Bound states of a network with five attractive vertices and one lead

The wires are EF, FG, GJ, HI, IK of length 1; AC, BD, DJ of length 2; AB, DE, EH of length 3. A half-infinite lead starts at E. A continuous ψ has the energy ∫ψ′² + Σαψ(vertex)², with α = −2 at C, G and H; α = −1 at J and K; α = 0 at D; α = 1 at A, B, E, F and I. Count the levels λ = −κ² below the continuum, and bound them.

Bounds on λ and κ are rounded outwards (lower ones down, upper ones up), and for the supersolution κ coth κℓ is rounded down and κ/sinh κℓ up. Percentages and factors come from the printed bounds, and are rounded up.

For given vertex values, named after the vertices, the least energy is approached with ψ linear on the wires and nearly constant on the leads:

11A²/6 + 11B²/6 − 3C²/2 + 4D²/3 + 8E²/3 + 3F² − 2H²/3 + 3I² + J²/2 − 2AB/3 − AC − BD − 2DE/3 − DJ − 2EF − 2EH/3 − 2FG − 2GJ − 2HI − 2IK
= −(3/2)(C + A/3)² + 2(A − B/6)² + (16/9)(B − 9D/32)² + (229/192)(D − 64E/229 − 96J/229)² + 3(F − E/3 − G/3)² − (1/3)(G + E + 3J)² + (1507/458)(J + 394E/1507)² + (10618/4521)(E − 1507H/10618)² − (7581/10618)(H + 10618I/7581)² + (33361/7581)(I − 7581K/33361)² − (7581/33361)K².

With four negative squares, there are exactly four negative levels.

Cutting every wire at its midpoint lowers all levels, and forcing ψ = 0 at a vertex's neighbours raises the lowest. Either way, each attractive vertex is left at the centre of a star, whose κ solves one equation.

vertex | cut star | pinned star
C | κ[tanh(κ)] = 2, κ ≤ 2.066 | κ[coth(2κ)] = 2, κ ≥ 1.99
G | κ[2 tanh(κ/2)] = 2, κ ≤ 1.544 | unbound: Σ1/ℓ = 2 ≥ 2
H | κ[tanh(κ/2) + tanh(3κ/2)] = 2, κ ≤ 1.304 | κ[coth(κ) + coth(3κ)] = 2, κ ≥ 0.787
J | κ[tanh(κ/2) + tanh(κ)] = 1, κ ≤ 0.888 | unbound: Σ1/ℓ = 3/2 ≥ 1
K | κ[tanh(κ/2)] = 1, κ ≤ 1.544 | unbound: Σ1/ℓ = 1 ≥ 1

So −4.27 ≤ λ₁ ≤ −3.96.

For given vertex values, the least energy plus κ²∫ψ² is a quadratic form. Its matrix Q has the diagonal α + κ×(leads) + Σκ coth κℓ and the off-diagonals −κ/sinh κℓ. At κ = 2.01, (κ coth κℓ, κ/sinh κℓ) is (2.083, 0.549) for ℓ = 1; (2.011, 0.073) for ℓ = 2; (2.010, 0.010) for ℓ = 3. Rounded down and applied to (1, 1, 20, 1, 1, 1, 1, 1, 1, 1, 1), Q gives

A: 5.021×1 − 0.010×1 − 0.073×20 = 3.551
B: 5.021×1 − 0.010×1 − 0.073×1 = 4.938
C: 0.011×20 − 0.073×1 = 0.147
D: 6.032×1 − 0.073×(1 + 1) − 0.010×1 = 5.876
E: 9.113×1 − 0.010×(1 + 1) − 0.549×1 = 8.544
F: 5.166×1 − 0.549×(1 + 1) = 4.068
G: 2.166×1 − 0.549×(1 + 1) = 1.068
H: 2.093×1 − 0.010×1 − 0.549×1 = 1.534
I: 5.166×1 − 0.549×(1 + 1) = 4.068
J: 3.094×1 − 0.073×1 − 0.549×1 = 2.472
K: 1.083×1 − 0.549×1 = 0.534

Such a positive vector with no negative row (a supersolution) makes Q positive semidefinite, so λ₁ ≥ −4.0401. In general Q has one negative pivot for each level below −κ². Take the pivots from A to K.

At κ = 2 they are 5.00, 5.00, 0.00027, 6.00, 9.07, 5.12, 2.09, 2.07, 5.00, 2.93, 1.01, and at 1.999 the negative one is C's −0.00073, so −4.0000 ≤ λ₁ ≤ −3.9960.
At κ = 1.06 they are 3.15, 3.15, −0.930, 3.22, 5.53, 3.57, 0.503, 0.411, 2.00, 0.034, 0.0011, and at 1.059 the negative ones are C's −0.93 and K's −0.0015, so −1.1236 ≤ λ₂ ≤ −1.1214.
At κ = 1.055 they are 3.15, 3.14, −0.935, 3.21, 5.52, 3.57, 0.496, 0.403, 1.96, 0.0018, −0.023, and at 1.054 the negative ones are C's −0.94, J's −0.0048 and K's −0.0081, so −1.1131 ≤ λ₃ ≤ −1.1109.
At κ = 0.621 they are 2.39, 2.37, −1.33, 2.06, 4.03, 3.03, −0.040, −0.228, 7.11, 23.3, 4.8×10⁻⁵, and at 0.62 the negative ones are C's −1.3, G's −0.041, H's −0.23 and K's −0.00076, so −0.3857 ≤ λ₄ ≤ −0.3844.

Against those upper bounds, κ² of the deepest cut stars overstates the binding energies by at most 6.9%, a factor of 2.2, a factor of 2.2 and a factor of 4.5, and the supersolution, with κ set just above the numerical ground state's, overstates the first by at most 1.2%.